Casimir bounds for a Heisenberg magnet in a field on an infinite decorated chain of four sites per cell

Site i has spin sᵢ and spin vector Sᵢ (ħ = 1). H is the sum of h over all shifts of the site numbers by multiples of 4. Enclose the ground-state energy per cell, e₀, for
  h = S₁·S₄ + S₂·S₃ + S₂·S₅ + S₂·S₇ + S₃·S₄ + S₃·S₆ + S₃·S₇ + S₄·S₅ − 7(S₁ᶻ + S₂ᶻ + S₃ᶻ + S₄ᶻ), with all spins 3/2

Bounds are rounded outwards (lower ones down, upper ones up). Percentages come from the rounded numbers as printed.

Giving each term its own lowest eigenvalue, e₀ ≥ −72. Larger blocks can do better, and the addition of angular momenta solves some of them. Translates of a term count as the same term.

If the spins of two groups of sites add up to p ≥ q, the scalar product of their spin vectors is at least −q(p + 1). Two groups of sites whose spins add up to p and q have, at total spin S, a scalar product of at least [S(S+1) − p(p+1) − q(q+1)]/2. When a block's field μ equals one of its allowed values of S, S(S+1)/2 − μS is least there. Allowing single bonds to take shares of the field, write h as the sum of the left sides in
  S₅·S₂ − 2(S₂ + S₅)ᶻ ≥ (6 − 2·(15/4))/2 − 4 = −19/4
  S₅·S₄ − 3(S₄ + S₅)ᶻ ≥ (12 − 2·(15/4))/2 − 9 = −27/4
  S₁·S₄ − 2(S₁ + S₄)ᶻ ≥ −19/4
  S₆·S₃ − 2(S₃ + S₆)ᶻ ≥ −19/4
  S₂·S₃ − 2(S₂ + S₃)ᶻ ≥ −19/4
  S₂·S₇ − (S₂ + S₇)ᶻ ≥ (2 − 2·(15/4))/2 − 1 = −15/4
  S₇·S₃ ≥ −(3/2)·(5/2) = −15/4
  S₃·S₄ − 2(S₃ + S₄)ᶻ ≥ −19/4
The shared terms add up: −1·2 − 1·3 − 1·2 = −7 for S₁ᶻ; −1·2 − 1·2 − 1·2 − 1 = −7 for S₂ᶻ; −1·3 − 1·2 − 1·2 = −7 for S₄ᶻ; −1·2 − 1·2 − 1 − 1·2 = −7 for S₃ᶻ. So e₀ ≥ −38.

Allowing stars (a site with some of its neighbours), write h as the sum of the left sides in
  S₅·S₂ − 2(S₂ + S₅)ᶻ ≥ −19/4
  (45/49)[S₅·S₄ − 2(S₄ + S₅)ᶻ] ≥ (45/49)[(6 − 2·(15/4))/2 − 4] = −855/196
  (8/49)[S₁·S₄ − 2(S₁ + S₄)ᶻ] ≥ (8/49)[(6 − 2·(15/4))/2 − 4] = −38/49
  (37/49)[S₁·S₄ − 3(S₁ + S₄)ᶻ] ≥ (37/49)[(12 − 2·(15/4))/2 − 9] = −999/196
  (11/14)[S₆·S₃ − 2(S₃ + S₆)ᶻ] ≥ (11/14)[(6 − 2·(15/4))/2 − 4] = −209/56
  (11/14)[S₂·S₃ − 2(S₂ + S₃)ᶻ] ≥ −209/56
  (3/14)[S₂·S₇ − 2(S₂ + S₇)ᶻ] ≥ (3/14)[(6 − 2·(15/4))/2 − 4] = −57/56
  (4/7)[S₇·S₃ − (S₃ + S₇)ᶻ] ≥ (4/7)[(2 − 2·(15/4))/2 − 1] = −15/7
  (3/7)[S₃·S₄ − 2(S₃ + S₄)ᶻ] ≥ (3/7)[(6 − 2·(15/4))/2 − 4] = −57/28
  (4/7)[S₇·(S₂ + S₈) − (5/2)(S₂ + S₇ + S₈)ᶻ] ≥ (4/7)[(35/4 − 15/4 − 12)/2 − 25/4] = −39/7
  (3/14)S₇·(S₂ + S₃ + S₆ + S₁₀ + S₁₁) ≥ −(3/14)·(3/2)·(17/2) = −153/56
  (4/49)[S₄·(S₁ + S₅) − (7/2)(S₁ + S₄ + S₅)ᶻ] ≥ (4/49)[(63/4 − 15/4 − 12)/2 − 49/4] = −1
Here −1·2 − (45/49)·2 − (8/49)·2 − (37/49)·3 − (4/49)·7 = −7 for S₁ᶻ; −1·2 − (11/14)·2 − (11/14)·2 − (3/14)·2 − (4/7)·(5/2) = −7 for S₂ᶻ; 45/49 + 4/49 = 1 for S₄·S₅; −(45/49)·2 − (8/49)·2 − (37/49)·3 − (3/7)·2 − (4/7)·(5/2) − (4/49)·(7/2) = −7 for S₄ᶻ; 8/49 + 37/49 + 4/49 = 1 for S₁·S₄; 11/14 + 3/14 = 1 for S₃·S₆, S₂·S₃; −(11/14)·2 − (11/14)·2 − (3/14)·2 − (4/7)·2 − (3/7)·2 − (4/7)·(5/2) = −7 for S₃ᶻ; 3/14 + 4/7 + 3/14 = 1 for S₂·S₇; 4/7 + (3/14)·2 = 1 for S₃·S₇; 3/7 + 4/7 = 1 for S₃·S₄. So e₀ ≥ −3621/98 ≥ −36.9490.

Over all pairs of a group with total spin S, Σ Sᵢ·Sⱼ = [S(S+1) − Σ sᵢ(sᵢ+1)]/2. Allowing fully connected groups, write h as the sum of the left sides in
  (3/4)[S₅·S₂ − 2(S₂ + S₅)ᶻ] ≥ (3/4)[(6 − 2·(15/4))/2 − 4] = −57/16
  (1/4)[S₅·S₂ − 3(S₂ + S₅)ᶻ] ≥ (1/4)[(12 − 2·(15/4))/2 − 9] = −27/16
  (11/28)[S₅·S₄ − 2(S₄ + S₅)ᶻ] ≥ (11/28)[(6 − 2·(15/4))/2 − 4] = −209/112
  (15/28)[S₅·S₄ − 3(S₄ + S₅)ᶻ] ≥ (15/28)[(12 − 2·(15/4))/2 − 9] = −405/112
  (13/14)[S₁·S₄ − 2(S₁ + S₄)ᶻ] ≥ (13/14)[(6 − 2·(15/4))/2 − 4] = −247/56
  (3/4)[S₇·(S₂ + S₈) − (5/2)(S₂ + S₇ + S₈)ᶻ] ≥ (3/4)[(35/4 − 15/4 − 12)/2 − 25/4] = −117/16
  (1/4)[S₃·(S₄ + S₆) − (5/2)(S₃ + S₄ + S₆)ᶻ] ≥ (1/4)[(35/4 − 15/4 − 12)/2 − 25/4] = −39/16
  (1/14)[S₄·(S₁ + S₅) − (7/2)(S₁ + S₄ + S₅)ᶻ] ≥ (1/14)[(63/4 − 15/4 − 12)/2 − 49/4] = −7/8
  (1/4)[S₂·S₃ + S₂·S₇ + S₃·S₇ − (3/2)(S₂ + S₃ + S₇)ᶻ] ≥ (1/4)[(15/4 − 3·(15/4))/2 − 9/4] = −3/2
  (3/4)[S₃·S₆ + S₃·S₇ + S₆·S₇ − (5/2)(S₃ + S₆ + S₇)ᶻ] ≥ (3/4)[(35/4 − 3·(15/4))/2 − 25/4] = −45/8
Here 3/4 + 1/4 = 1 for S₂·S₅, S₂·S₇, S₃·S₄; −(3/4)·2 − (1/4)·3 − (11/28)·2 − (15/28)·3 − (13/14)·2 − (1/14)·7 = −7 for S₁ᶻ; −(3/4)·2 − (1/4)·3 − (3/4)·(5/2) − (1/4)·(5/2) − (1/4)·(3/2) − (3/4)·(5/2) = −7 for S₂ᶻ; 11/28 + 15/28 + 1/14 = 1 for S₄·S₅; −(11/28)·2 − (15/28)·3 − (13/14)·2 − (3/4)·(5/2) − (1/4)·(5/2) − (1/14)·(7/2) = −7 for S₄ᶻ; 13/14 + 1/14 = 1 for S₁·S₄; −(3/4)·(5/2) − (1/4)·(5/2) − (1/4)·3 − (3/4)·5 = −7 for S₃ᶻ; 1/4 + 3/4 = 1 for S₃·S₆, S₂·S₃, S₃·S₇. So e₀ ≥ −921/28 ≥ −32.8929.

Allowing bipartite blocks (two groups with every bond between them), write h as the sum of the left sides in
  (15/28)[S₅·S₂ − 3(S₂ + S₅)ᶻ] ≥ −405/112
  S₅·S₄ − 2(S₄ + S₅)ᶻ ≥ −19/4
  (1/56)[S₁·S₄ − 2(S₁ + S₄)ᶻ] ≥ (1/56)[(6 − 2·(15/4))/2 − 4] = −19/224
  (29/56)[S₁·S₄ − 3(S₁ + S₄)ᶻ] ≥ (29/56)[(12 − 2·(15/4))/2 − 9] = −783/224
  (3/28)[S₅·(S₂ + S₈) − (7/2)(S₂ + S₅ + S₈)ᶻ] ≥ (3/28)[(63/4 − 15/4 − 12)/2 − 49/4] = −21/16
  (9/14)[S₇·(S₂ + S₈) − (5/2)(S₂ + S₇ + S₈)ᶻ] ≥ (9/14)[(35/4 − 15/4 − 12)/2 − 25/4] = −351/56
  (29/56)[S₃·S₆ + S₃·S₇ + S₆·S₇ − (3/2)(S₃ + S₆ + S₇)ᶻ] ≥ (29/56)[(15/4 − 3·(15/4))/2 − 9/4] = −87/28
  (27/56)[S₃·S₆ + S₃·S₇ + S₆·S₇ − (5/2)(S₃ + S₆ + S₇)ᶻ] ≥ (27/56)[(35/4 − 3·(15/4))/2 − 25/4] = −405/112
  (5/14)[(S₅ + S₇)·(S₂ + S₈) − 4(S₂ + S₅ + S₇ + S₈)ᶻ] ≥ (5/14)[(20 − 2·12)/2 − 16] = −45/7
Here 15/28 + 3/28 + 5/14 = 1 for S₂·S₅; −(15/28)·3 − 1·2 − (1/56)·2 − (29/56)·3 − (3/28)·(7/2) − (5/14)·4 = −7 for S₁ᶻ; −(15/28)·3 − (3/28)·(7/2) − (9/14)·(5/2) − (29/56)·(3/2) − (27/56)·(5/2) − (5/14)·4 = −7 for S₂ᶻ; −1·2 − (1/56)·2 − (29/56)·3 − (3/28)·(7/2) − (9/14)·(5/2) − (5/14)·4 = −7 for S₄ᶻ; 1/56 + 29/56 + 3/28 + 5/14 = 1 for S₁·S₄; 9/14 + 5/14 = 1 for S₂·S₇, S₃·S₄; −(9/14)·(5/2) − (29/56)·3 − (27/56)·5 − (5/14)·4 = −7 for S₃ᶻ; 29/56 + 27/56 = 1 for S₃·S₆, S₃·S₇, S₂·S₃. So e₀ ≥ −915/28 ≥ −32.6786.

For an upper bound, take the state, repeated every eight sites, with
  S₂ + S₃ + S₆ + S₈ (spin 6) and S₇ coupled to spin 9/2 up, with scalar product −21/2 and ⟨S₂ᶻ⟩ = ⟨S₃ᶻ⟩ = ⟨S₆ᶻ⟩ = ⟨S₈ᶻ⟩ = 63/44, ⟨S₇ᶻ⟩ = −27/22
  S₁ᶻ = S₄ᶻ = S₅ᶻ = 3/2
In a group of sites at its largest spin p, Sᵢ acts as sᵢ/p times the group's spin, and an inner bond gives sᵢsⱼ. The moments follow from a rule: if spins p and q are coupled to total spin S with Sᶻ = S, the first has the mean z component [S(S+1) + p(p+1) − q(q+1)]/(2S + 2). A bond between separate factors of the state gives ⟨Sᵢᶻ⟩⟨Sⱼᶻ⟩. Two cells give e₀ ≤ [9/4 + 9/4 + (63/44)·(3/2) − 21/8 + (63/44)·(3/2) + 9/4 − 21/8 + (3/2)·(3/2) + (3/2)·(63/44) − 21/8 + (63/44)·(3/2) + (63/44)·(63/44) − 21/8 + (−27/22)·(63/44) + (−27/22)·(63/44) + (63/44)·(3/2) − 7·9]/2 ≤ −27.6128.

Hence −32.6786 ≤ e₀ ≤ −27.6128, a gap of 18% of the trial energy's depth below the spectrum's mean (at 0).